Quantum Max Cut on a 5-regular graph with 8 vertices and 20 edges

On 8 qubits, hᵢⱼ = (1 − SWAPᵢⱼ)/2 projects on a singlet. Bound the top eigenvalue λ of Σ hᵢⱼ over the 20 edges 1–2, 1–3, 1–4, 1–6, 1–8, 2–3, 2–5, 2–7, 2–8, 3–4, 3–5, 3–6, 4–5, 4–7, 4–8, 5–6, 5–7, 6–7, 6–8, 7–8.

Bounds are rounded outwards (lower ones down, upper ones up). Percentages come from the printed bounds, and the share of λ that the matching achieves is rounded down.

Any state's score bounds λ from below. A maximum cut, {1,3,5,7,8} | {2,4,6}, misses 1–3, 1–8, 3–5, 5–7, 7–8, and scores 15/2 as a product state. Singlets on the matching 1–4, 2–7, 3–5, 6–8 leave 1/4 on the other edges, and score 4 + 16/4 = 8.

From above, a star of d edges has Σh ≤ (d+1)/2, so the positive parts of 2⟨h⟩ − 1 form a fractional matching. Its dual, yᵢ + yⱼ ≥ 1 with y = 1/2 on every vertex, gives λ ≤ (20 + 4)/2 = 12.

Squares of Hermitian operators are nonnegative, and expand by h² = h and {hᵢⱼ, hᵢₖ} = (hᵢⱼ + hᵢₖ − hⱼₖ)/2. Images are under the 60 symmetries generated by (3 8)(5 7), (4 6), (2 4) and (1 3 5 7 8).
  (7 − 3(h₁₂ + h₁₃ + h₁₄ + h₁₆ + h₁₈))² = 49 − 15(h₁₂ + h₁₃ + h₁₄ + h₁₆ + h₁₈) − 4.5(h₂₃ + h₂₄ + h₂₆ + h₂₈ + h₃₄ + h₃₆ + h₃₈ + h₄₆ + h₄₈ + h₆₈), weight 5, 5 images
  (8 − 3(h₁₂ + h₂₃ + h₂₅ + h₂₇ + h₂₈))² = 64 − 21(h₁₂ + h₂₃ + h₂₅ + h₂₇ + h₂₈) − 4.5(h₁₃ + h₁₅ + h₁₇ + h₁₈ + h₃₅ + h₃₇ + h₃₈ + h₅₇ + h₅₈ + h₇₈), weight 4, 3 images
The weighted sum is ≥ 0, with constant 5×5×49 + 3×4×64 = 1993. Dropping non-edges, each coefficient of −h should reach 204:
  15 edges like 1–2: 5×15 + 2×5×4.5 + 4×21 = 204
  1–3, 1–8, 3–5, 5–7, 7–8: 2×5×15 + 3×4×4.5 = 204
So λ ≤ 1993/204 < 9.7697.

Diagonalization certifies 9.30901 ≤ λ ≤ 9.30902. Measured from the lower end, the stars are 29% off and these squares 4.9%. At level k of a hierarchy, a semidefinite program finds the best sum of squares of degree-k polynomials in Paulis or swaps:
  Pauli level 1 (4 moments): λ ≤ 12.6980, 36% off
  swap level 1 (16 moments): λ ≤ 9.30902, <0.001% off
  Pauli level 2 (16 moments): λ ≤ 9.30902, <0.001% off
  swap level 1 plus products of two edges (33 moments, 0.1 s): λ ≤ 9.30902, <0.001% off

Total spin 4 scores 0. For each lower total spin S, the top eigenvalue, and its bound from swap level 1 with ⟨hS²⟩ = S(S+1)⟨h⟩ imposed:
  S = 3, irrep [7,1], dimension 8 − 1 = 7: 4; bound 4.001
  S = 2, irrep [6,2], dimension 28 − 8 = 20: 7; bound 7.001
  S = 1, irrep [5,3], dimension 56 − 28 = 28: 9; bound 9.001
  S = 0, irrep [4,4], dimension 70 − 56 = 14: x/2 ≈ 9.309, where x² − 35x + 305 = 0; bound 9.310
Only S = 0 has a bound reaching λ.

By the printed squares alone, the matching achieves 8/9.7697 ≥ 81.8% of λ.